Borromean windows of AAAAB and its parts, in Gaussian wells

Particles move in the three-dimensional continuum at zero total momentum, with H = Σkᵢpᵢ² + gΣxᵢⱼ v(rᵢⱼ), p = −i∇ and v(r) = −exp(−r²). Here k = ħ²/2m is 1 for A and 1 for B, and x is 0 for AA and 1 for AB. Like particles are bosons. For AAB, AAAB and AAAAB, numbered as written, bound the critical g above which H has negative spectrum. Which can be bound while none of their parts is?

Bounds are rounded outwards (lower ones down, upper ones up), which can only narrow a proved window. The table's ratios come from the printed bounds, and are also rounded outwards.

Counting nodes at zero energy shows that p² + gv first binds at g₀ ∈ [2.684, 2.6841]. So a pair binds at g₀(kᵢ + kⱼ)/x, which is in [5.368, 5.369] for AB.
If the kinetic energy T is at least Σaᵢⱼpᵢⱼ², with each pᵢⱼ conjugate to rᵢⱼ, then H ≥ 0 for g ≤ g₀ min(a/x). The naive shares (kᵢ + kⱼ)/(number of bodies − 1) drop each pair's overall motion, and Hall and Post's (kᵢ + kⱼ)(mᵢ + mⱼ)/Σm do not. Better still, take a simplex with squared edges Dᵢⱼ, put (Dⱼₗ − Dᵢₗ)/2Dᵢⱼ of each spectator's pₗ into pᵢⱼ, match T whenever pᵢ = −pⱼ and the rest vanish, and tune D until a is nearly proportional to x. Shares and their equations are exact rationals, used unrounded, and decimals of a/x are rounded down. In the other direction, a trial state has negative energy above g = ⟨T⟩/⟨−Σxv⟩.

AAB. For AB, the naive a/x = 1 gives 2.684, and Hall and Post's 4/3 gives 3.578. Edges D₁₂ = 38 and D₁₃ = 26 give p₁₂ = (p₁ − p₂)/2 and p₁₃ = (p₁ − p₃)/2 − (3/13)p₂. Matching needs
a₁₂ + (361/338) a₁₃ = 2
(1/4) a₁₂ + (725/676) a₁₃ = 2
so T = (4/363) p₁₂² + (676/363) (p₁₃² + p₂₃²). Now a/x ≥ 1.862, and nothing binds up to 4.997. A Gaussian with ⟨r²⟩ ≈ (4.39, 3.00) has ⟨T⟩ ≤ 2.800 and ⟨Σxv⟩ ≤ −0.3849, so its energy is negative from g = 7.275.

AAAB. For AB, the naive a/x = 2/3 gives 1.789, and Hall and Post's 1 gives 2.684. Edges D₁₂ = 136 and D₁₄ = 91 give p₁₂ = (p₁ − p₂)/2 and p₁₄ = (p₁ − p₄)/2 − (45/182)(p₂ + p₃). Matching needs
(3/2) a₁₂ + 1.1168 a₁₄ ≈ 2
(1/2) a₁₂ + 1.1278 a₁₄ ≈ 2
so T ≈ 0.01939 (p₁₂² + p₁₃² + p₂₃²) + 1.765 (p₁₄² + p₂₄² + p₃₄²). Now a/x ≥ 1.764, and nothing binds up to 4.734. A Gaussian with ⟨r²⟩ ≈ (4.50, 3.00) has ⟨T⟩ ≤ 4.000 and ⟨Σxv⟩ ≤ −0.5773, so its energy is negative from g = 6.929.

AAAAB. For AB, the naive a/x = 1/2 gives 1.342, and Hall and Post's 4/5 gives 2.147. Edges D₁₂ = 55 and D₁₅ = 36 give p₁₂ = (p₁ − p₂)/2 and p₁₅ = (p₁ − p₅)/2 − (19/72)(p₂ + p₃ + p₄). Matching needs
2 a₁₂ + 1.1671 a₁₅ ≈ 2
(3/4) a₁₂ + 1.1672 a₁₅ ≈ 2
so T ≈ 0.0002644 (p₁₂² + p₁₃² + p₁₄² + p₂₃² + p₂₄² + p₃₄²) + 1.713 (p₁₅² + p₂₅² + p₃₅² + p₄₅²). Now a/x ≥ 1.713, and nothing binds up to 4.597. A Gaussian with ⟨r²⟩ ≈ (4.58, 3.00) has ⟨T⟩ ≤ 5.141 and ⟨Σxv⟩ ≤ −0.7697, so its energy is negative from g = 6.680.

Sums of correlated Gaussians (their number and time in brackets) give upper bounds. The last column is the critical g relative to the g at which one of the cluster's pairs first binds, so it is at most 1.
cluster | critical g ≥ | ≤, small basis | ≤, large basis | ratio
AAB | 4.997 | 5.380 (8, 0.1 s) | 5.329 (32, 1.2 s) | [0.930, 0.993]
AAAB | 4.734 | 5.334 (6, 0.2 s) | 5.255 (28, 2.7 s) | [0.881, 0.979]
AAAAB | 4.597 | 5.222 (6, 0.9 s) | 5.171 (28, 26 s) | [0.856, 0.964]
AAB is bound with no bound part for 5.329 < g ≤ 5.368. AAAB has negative spectrum before any pair does, but AAB is only excluded up to 4.997, so which of them binds first is undecided. AAAAB has negative spectrum before any pair does, but AAAB is only excluded up to 4.734, so which of them binds first is undecided.